Ising model on the square-hexagon-dodecagon lattice, with J₁, J₁′, J₂ and J₄

The infinite square-hexagon-dodecagon lattice has sites (1,−4), (3,−4), (4,−3), (4,−1), (−4,1), (3,1), (4,2), (−4,3), (1,3), (−3,4), (−1,4), (2,4), repeated with periods (5,5) and (−5,10), with metric R² = x² + xy + y². Each site has a spin σ = ±1, and H = Σ J σᵢσⱼ, counting each pair once, with couplings labelled by symmetry class.

class | R² | example | pairs per site
1 | 3 | (3,1) to (4,2) | 1/2
1′ | 3 | (4,−1) to (3,1) | 1/2
2 | 4 | (3,1) to (1,3) | 1/2
4 | 9 | (3,1) to (6,1) | 1

Bound the ground-state energy per site, E₀, for (J₁, J₁′, J₂, J₄) = (12, −13, −6, −1), (−10, 11, −8, 2), (2, −1, −1, 1) and (3, 1, 3, 1).

With spatial averages C = ⟨σᵢσⱼ⟩, the energy per site is E = (1/2)J₁C₁ + (1/2)J₁′C₁′ + (1/2)J₂C₂ + J₄C₄. An inequality that holds in every state of a small cluster can be averaged over all the cluster's symmetry images. That makes it a linear constraint on these moments in any configuration, periodic or not. Below, a, b, c, … are the values on a cluster's sites, in order, and brackets give the classes of their pairs. Each step adds a constraint that the last optimum violates, and minimizes E again. The steps were picked from a wider search, with the final certificate known.

For (12, −13, −6, −1), E = 6C₁ − (13/2)C₁′ − 3C₂ − C₄. Term by term, E ≥ −33/2 at the moments (C₁, C₁′, C₂, C₄) = (−1, 1, 1, 1).
On the triangle a (4,−1), b (3,1), c (4,2) [bc in class 1; ab in 1′; ac in 4], ⟨(b+c−a)²⟩ = 3 + 2C₁ − 2C₁′ − 2C₄ ≥ 1, as the sum is odd, so L₁ = 1 + C₁ − C₁′ − C₄ ≥ 0. It was −2 at the last optimum; now linear programming gives E ≥ −29/2 at (−1, 1, 1, −1).
On the equilateral triangle a (6,−2), b (3,1), c (6,1) [all pairs in class 4], (a+b+c)² ≥ 1 gives L₂ = 1 + 3C₄ ≥ 0. It was −2; now E ≥ −67/6 at (−1/3, 1, 1, −1/3).
The certificate is E + 67/6 = 6L₁ + (5/3)L₂ + (1/2)(1 − C₁′) + 3(1 − C₂), in which no term is negative. From above, a search of periodic cells suggests σ = −1 only where x − y ≡ 2, 5, 7, 23, 25, 28 mod 30 (24-site cell). Per cell 8 of 12, 0 of 12, 0 of 12 and 16 of 24 pairs are antiparallel, which matches the optimum, so E₀ = −67/6.
Relative to the ordering energy (a uniformly random configuration’s energy minus this one’s), 67/6, the gap went 48%, 30%, 0, and dropping one constraint reopens it to 48% (L₁) or 30% (L₂). For general couplings the multipliers are J₁/2 on L₁, (J₁ + 2J₄)/6 on L₂, (−J₁ − J₁′)/2 on (1 − C₁′) and −J₂/2 on (1 − C₂). Varying J₂ alone, the proof holds for J₂ ≤ 0.

For (−10, 11, −8, 2), E = −5C₁ + (11/2)C₁′ − 4C₂ + 2C₄. With L₁ and L₂, E ≥ −91/6 at (1, −1, 1, −1/3).
On the sites of L₁, (a+b−c)² ≥ 1 gives L₃ = 1 − C₁ + C₁′ − C₄ ≥ 0. It was −2/3; now E ≥ −71/6 at (1/3, −1, 1, −1/3).
The certificate is E + 71/6 = (7/3)L₂ + 5L₃ + (1/2)(1 + C₁′) + 4(1 − C₂). Take σ = −1 only at (2,−11), (2,−6), (4,−6), (3,1), (6,1), (8,1), (−11,2), (−6,2), (1,3), (−6,4), (1,6), (1,8), with periods (5,5), (15,−15) (24-site cell). Per cell 4 of 12, 12 of 12, 0 of 12 and 16 of 24 pairs are antiparallel, which matches the optimum, so E₀ = −71/6.
Relative to the ordering energy, 71/6, the gap went 28%, 0, and dropping one constraint reopens it to 39% (L₂) or 28% (L₃). For general couplings the multipliers are (2J₄ − J₁)/6 on L₂, −J₁/2 on L₃, (J₁ + J₁′)/2 on (1 + C₁′) and −J₂/2 on (1 − C₂). Varying J₄ alone, the proof holds for J₄ ≥ −5. Below −5 the structure is beaten by σ = −1 only where x ≡ 1, 3 mod 5 (12-site cell), with moments (−1, −1, 1, 1).

For (2, −1, −1, 1), E = C₁ − (1/2)C₁′ − (1/2)C₂ + C₄. With L₁ to L₃, E ≥ −2 at (−1, 1/3, 1, −1/3).
The certificate is E + 2 = (1/2)L₁ + (1/2)L₂ + (1/2)(1 + C₁) + (1/2)(1 − C₂). Take σ = −1 only at (4,−3), (4,−1), (6,1), (8,1), (4,2), (2,4), with periods (5,5), (−5,10) (12-site cell). Per cell 6 of 6, 2 of 6, 0 of 6 and 8 of 12 pairs are antiparallel, which matches the optimum, so E₀ = −2.
Relative to the ordering energy, 2, dropping one constraint reopens the gap to 17% (L₁) or 50% (L₂). As C₁′ = 1/3 − L₁ − (1/3)L₂ + (1 + C₁), any configuration within ε of E₀ has 1/3 − 2ε ≤ C₁′ ≤ 1/3 + 2ε.

For (3, 1, 3, 1), E = (3/2)C₁ + (1/2)C₁′ + (3/2)C₂ + C₄. With L₁ to L₃, E ≥ −23/6 at (−1, −1, −1, −1/3).
On the sites of L₁, (a+b+c)² ≥ 1 gives L₄ = 1 + C₁ + C₁′ + C₄ ≥ 0. It was −4/3; now E ≥ −19/6 at (−1, 1/3, −1, −1/3).
The certificate is E + 19/6 = (1/6)L₂ + (1/2)L₄ + (1 + C₁) + (3/2)(1 + C₂). Take σ = −1 only at (4,−1), (6,1), (4,2), (1,3), (−1,4), (1,6), with periods (5,5), (−5,10) (12-site cell). Per cell 6 of 6, 2 of 6, 6 of 6 and 8 of 12 pairs are antiparallel, which matches the optimum, so E₀ = −19/6.
Relative to the ordering energy, 19/6, the gap went 21%, 0, and dropping one constraint reopens it to 11% (L₂) or 21% (L₄). For general couplings the multipliers are (2J₄ − J₁′)/6 on L₂, J₁′/2 on L₄, (J₁ − J₁′)/2 on (1 + C₁) and J₂/2 on (1 + C₂). Varying J₁′ alone, the proof holds for 0 ≤ J₁′ ≤ 2. Above 2 the structure is beaten by σ = −1 only where 4x − y ≡ 1, 2, 13, 14 mod 15 (12-site cell), with moments (−1, −1, −1, 1).

The searches whose results were kept took under 0.01 s, with candidate clusters and inequalities already listed.